Weighted clusters for the spin-1/2 Heisenberg model on the line graph of the dice lattice, J = (1, 1, 1, 1)

Spins 1/2 sit on the infinite line graph of the dice lattice (a site on each of its bonds, with two sites joined if those bonds meet). Its 2D cell has six sites (A1 to A6), and A4(−1,1) is A4 shifted by (−1,1) cells. Each cell's 21 bonds form four symmetry classes:
class 1, J₁ = 1: A1–A4(−1,1), A1–A5(0,1), A2–A3(−1,1), A2–A6(−1,0), A3–A6(0,−1), A4–A5(1,0) (making triangles)
class 2, J₂ = 1: A1–A2, A1–A6, A2–A5, A3–A4, A3–A5, A4–A6 (making hexagons)
class 3, J₃ = 1: A1–A4, A1–A5, A2–A3, A2–A6, A3–A6, A4–A5 (making triangles)
class 4, J₄ = 1: A1–A3, A2–A4, A5–A6 (making dimers)
H = Σ J Sᵢ·Sⱼ counts each bond once, with ħ = 1. Bound the ground-state energy per site, e.

Bounds are rounded outwards (lower ones down, upper ones up), and a tiny safety margin can shift even round values. Gaps and percentages come from the printed numbers.

Let c₁, c₂, c₃, c₄ be the means of ⟨S·S⟩ over each class. Then e = c₁ + c₂ + c₃ + 0.5 c₄. Adding angular momenta shows 3c₁ ≥ −3/4 on a triangle (A1, A5(0,1), A4(−1,1)) and 4c₂ + 4c₃ + 2c₄ ≥ −3/2 on a 5-site simplex (A1, A3, A4, A5, A6). Multiplying by 1/3 and 0.25 and summing gives e ≥ −0.6250.

Any state bounds e from above. These repeat a unit along the given cell vectors, perhaps with commuting or disjoint gates on top, so that interval arithmetic can evaluate them on the infinite lattice.
optimized unit | repeated by | e ≤
six unentangled spins | (1,0) (0,1) | −0.25 + 10⁻⁶
six spins with 21 commuting gates exp(−iθSᶻSᶻ), one a bond, in local axes | (1,0) (0,1) | −0.4111
two 12-site clusters | (2,−2) (1,1) | −0.4215
two 12-site clusters joined by eight 3-site gates | (2,−2) (1,1) | −0.4597

For Anderson's cluster bound, spread one cell's total couplings, 6 for c₁, 6 for c₂, 6 for c₃ and 3 for c₄, over the matching terms in a cluster, to make an operator W. Averaged over its symmetry copies, ⟨W⟩ = 6e in the ground state, so e ≥ λ/6 for its lowest eigenvalue λ. The weights can be tuned, and other terms added with weights that cancel over equivalent places, since neither changes that average. These are six of 49 clusters tried with tuned weights, each the best trade-off of bound and simplicity in its size range, except IV, picked as a weaker contrast:
I, A1 with five of its seven neighbours: A1, A3, A2, A6, A5(0,1), A4(−1,1)
II, A1 with its seven neighbours: A1, A3, A2, A6, A4, A5, A5(0,1), A4(−1,1)
III, A1 with its seven neighbours and two further sites: A1, A3, A2, A6, A4, A5, A5(0,1), A4(−1,1), A3(0,1), A3(−1,1)
IV, a square with eight of its ten neighbours: A1, A6, A3(0,1), A5(0,1), A2, A4, A2(0,1), A4(0,1), A3, A5, A1(0,1), A6(0,1)
V, a triangle with its nine neighbours and one further site: A1, A3, A5, A2, A4, A6, A1(0,−1), A4(−1,0), A6(0,−1), A2(1,−1), A4(−1,1), A5(0,1), A6(−1,0)
VI, a square with its ten neighbours and two further sites: A1, A6, A3(0,1), A5(0,1), A2(1,0), A4(−1,1), A4(1,0), A2(−1,1), A2, A4, A2(0,1), A4(0,1), A3, A5, A1(0,1), A6(0,1)

The table has certified lower bounds on e, with the number of free weights in brackets. The gap is from a row's best bound to the best trial state's energy, relative to that energy's magnitude, 0.4597.
cluster | sites | bonds by class | equal weights | tuned weights | added pair terms | added four-site terms | gap | seconds
I | 6 | 3+2+3+1 | −0.8751 | −0.7588 (2) | none free | none free | 65% | 0.1
II | 8 | 3+6+6+3 | −0.6251 | −0.5443 (7) | none free | −0.5443 (24) | 18% | 0.3
III | 10 | 5+8+6+3 | −0.7598 | −0.5443 (9) | −0.5443 (15) | −0.5428 (116) | 18% | 3
IV | 12 | 2+12+12+6 | −1.0057 | −0.8810 (6) | none free | −0.8802 (25) | 91% | 1
V | 13 | 10+8+6+3 | −0.7255 | −0.5372 (23) | −0.5367 (63) | not run | 17% | 15
VI | 16 | 6+12+12+8 | −0.6458 | −0.5408 (8) | −0.5406 (19) | not run | 18% | 40
On V, tuned weights close 71% of the gap from −0.7255 and added pair terms 0.19%. The 10 sites of III beat the 12 of IV by 0.3374.

Number the sites of II from 1 to 8. Each row's terms share its weight evenly.
for | terms | equal weight | mean in a ground state of that W | tuned weight
c₁ | 1–7, 1–8 | 4 | 0.000 | 4.646
c₁ | 7–8 | 2 | −0.750 | 1.354
c₂ | 1–3, 1–4 | 2 | −0.150 | 3.6
c₂ | 2–5, 2–6 | 2 | −0.150 | 1.2
c₂ | 3–6, 4–5 | 2 | −0.150 | 1.2
c₃ | 1–5, 1–6 | 2 | −0.150 | 3.6
c₃ | 2–3, 2–4 | 2 | −0.150 | 1.2
c₃ | 3–4 | 1 | −0.150 | 0.6
c₃ | 5–6 | 1 | −0.150 | 0.6
c₄ | 1–2 | 1 | −0.150 | 1.8
c₄ | 3–5, 4–6 | 2 | −0.150 | 1.2
Equal weights let c₁ be −0.750 on 7–8 but 0.000 on the equivalent 1–7. Tuning gives these two terms the weights 1.4 and 2.3, and both means become −0.232 in a mixture of the tuned W's lowest states. For total Sᶻ = 0, 1, 2, 3, 4, W's lowest levels are −3.2656, −3.2656, −3.1973, −2.5643, 5.2500. With these rounded weights, interval Cholesky factorization proves W ≥ −3.2656, so e ≥ −0.5443.

The best lower bound is the table's entry for V with added pair terms, whose certificate isn't printed. So −0.5367 ≤ e ≤ −0.4597, which is 0.2097 to 0.2867 below the unentangled state's −0.25. Diagonalizing 18 sites with periods (1,1) (1,−2) gives an uncertified −0.5203.
uncertified mean | optimum of cluster V | best trial state | difference × coefficient in e
c₁ | −0.2225 | −0.1742 | 0.0483
c₂ | −0.0877 | −0.1735 | −0.0858
c₃ | −0.1716 | −0.0073 | 0.1643
c₄ | −0.1099 | −0.2096 | −0.0499
The last column adds up to 0.0769, which differs from cluster V's gap of 0.0770 owing to rounding.

Retuning cluster V, without added terms, at other values of J₃ gives these bounds, beside its uncertified means:
J₃ | e ≥ | c₁ | c₂ | c₃ | c₄
0.25 | −0.6885 | −0.18 | −0.37 | 0.24 | −0.38
0.5 | −0.6296 | −0.19 | −0.37 | 0.23 | −0.38
0.75 | −0.5739 | −0.20 | −0.35 | 0.21 | −0.36
1.25 | −0.5925 | −0.22 | −0.05 | −0.23 | −0.06
1.5 | −0.6516 | −0.22 | −0.05 | −0.24 | −0.06
2 | −0.7726 | −0.21 | −0.04 | −0.24 | −0.05
Used as a trial state at another J₃, the original ground state has energy e + (c₃)(J₃ − 1), which can't be below that row's bound. Since e ≤ −0.4597, J₃ = 2 gives c₃ ≥ (−0.7726 + 0.4597)/1 ≥ −0.313.